A donor in a square quantum well in a strong magnetic field

A unit charge sits at the origin, and the electron is kept to −0.5 < z < 1.5 by hard walls, with no image forces. In effective atomic units the nonrelativistic electron has H = ½(p + A)² − 500 − 1/r, with A = 500(−y, x, 0), so B = 1000, and the lowest Landau level is at 0. In the 3D continuum, enclose E, the lowest level with L_z = −1.

Bounds, including those on constants and percentages, are rounded outwards (lower ones down, upper ones up), as are the least and greatest depths. Gaps and percentages come from the printed numbers.

Binding is measured from the empty well's lowest level, (1/8)π² ≈ 1.233701.

The Landau level n costs 1000n. Let Vₙ(z) be the attraction's element between levels 0 and n. A unit charge at the origin has V₀ = √500·[(1 − 2ζ²)g + 2ζ]/2, with ζ = √500·|z| and g = √π exp(ζ²) erfc ζ. That peaks at ½√(500π) ≤ 19.9, where (Vₙ/V₀)² = 1/8, 3/64 and 25/1024 for n = 1, 2, 3, and falls as 1/|z| − 0.002/|z|³. On n ≥ 1, a computed matrix norm gives 1/r ≤ 0.73n√B, so the attraction and E use at most 0.73/√1000 + 1.2338/1000 ≤ 0.025 of those levels' cost. Completing the square on them puts E between the lowest levels of the 1D wells V₀ and
  W = V₀ + Y/0.975,  Y = Σ Vₙχₙ over all n ≥ 1.
Freezing z gives χₙ = Vₙ/(1000n), and Schur's test allows the smoothed χₙ = (1000n + ½p_z²)⁻¹Vₙ, taken on the whole line. The table's Y is summed from unrounded Vₙ.
z | axial attraction | V₀ | V₁ | V₂ | frozen Y | smoothed Y
0 | ∞ | 19.8 | 7.01 | 4.3 | 0.066 | 0.048
0.015 | 66.7 | 18.4 | 5.74 | 3.1 | 0.040 | 0.034
0.03 | 33.3 | 16.1 | 4.01 | 1.8 | 0.018 | 0.018
0.06 | 16.7 | 12.0 | 1.87 | 0.58 | 0.0037 | 0.0045
0.12 | 8.33 | 7.43 | 0.509 | 0.078 | 2.6e-4 | 3.4e-4
0.3 | 3.33 | 3.26 | 0.0477 | 0.0017 | 2.3e-6 | 2.4e-6
1.2 | 0.833 | 0.832 | 8.13e-4 | 2.1e-6 | 6.6e-10 | 6.6e-10

The nodes of u″ = −q²u, q² = 2(depth + ε), count the levels below ε. Take ε = −6.11 with the frozen W's greatest depth in each step, and ε = −3.74 with V₀'s least. Start from u(−0.5) = 0, and carry q and u′/u unrounded.
z | greatest | q | final u′/u | least | q | final u′/u
−0.5 to −0.22 | 4.39 | 1.85i | 3.89 | 1.98 | 1.88i | 3.89
−0.22 to −0.14 | 6.56 | 0.949 | 2.91 | 4.36 | 1.11 | 2.89
−0.14 to −0.1 | 8.57 | 2.22 | 2.43 | 6.53 | 2.36 | 2.39
−0.1 to −0.06 | 12.1 | 3.46 | 1.77 | 8.54 | 3.10 | 1.83
−0.06 to −0.04 | 14.6 | 4.12 | 1.38 | 11.9 | 4.04 | 1.45
−0.04 to −0.02 | 17.7 | 4.81 | 0.893 | 14.5 | 4.64 | 0.988
−0.02 to 0.01 | 19.9 | 5.25 | 0.0573 | 17.6 | 5.26 | 0.145
0.01 to 0.03 | 19.2 | 5.12 | −0.468 | 16 | 4.95 | −0.346
0.03 to 0.06 | 16.1 | 4.47 | −1.09 | 11.9 | 4.04 | −0.847
0.06 to 0.08 | 12.1 | 3.46 | −1.36 | 10 | 3.54 | −1.12
0.08 to 0.12 | 10.1 | 2.82 | −1.77 | 7.41 | 2.71 | −1.48
0.12 to 0.17 | 7.44 | 1.63 | −2.09 | 5.51 | 1.88 | −1.79
0.17 to 0.25 | 5.53 | 1.08i | −2.40 | 3.87 | 0.510 | −2.11
0.25 to 0.4 | 3.89 | 2.11i | −2.69 | 2.46 | 1.60i | −2.51
0.4 to 1.5 | 2.48 | 2.69i | −2.23 | 0.666 | 2.48i | 10.4 (after a node)
With 0 and 1 nodes, −6.11 ≤ E ≤ −3.74.

With fine steps, and χ₁ to χ_N smoothed and used in the trial f(z)(|0⟩ + Σχₙ|n⟩):
N | lower | upper | gap/binding | seconds
0 | −4.9555 | −4.9482 | 0.12% | 0.2
1 | −4.9548 | −4.9530 | 0.029% | 0.2
3 | −4.95465 | −4.95383 | 0.013% | 0.2
10 | −4.95462 | −4.95399 | 0.010% | 0.2
40 | −4.95462 | −4.95400 | 0.010% | 0.2
Relative gaps use the electron's binding energy at the best upper bound, 6.187701. The adiabatic approximation, which keeps V₀ alone, has its level between −4.94867 and −4.94829. So the fine steps account for a gap of at most 0.0062%, and that approximation misses between 0.086% and 0.11% of the binding.

The adiabatic state has ⟨V₀⟩ ≈ 8.22, ⟨z⟩ ≈ 0.084 and √⟨z²⟩ ≈ 0.245 (uncertified), and rms distance from the axis √(4/1000) ≈ 0.0632.

Varying the lower wall's z at fixed width:
lower wall's z | lower | upper
0 | −0.09483 | −0.09470
−0.25 | −2.67769 | −2.67719
−0.5 | −4.95462 | −4.95400
−0.75 | −5.48230 | −5.48169
−1 | −5.57322 | −5.57261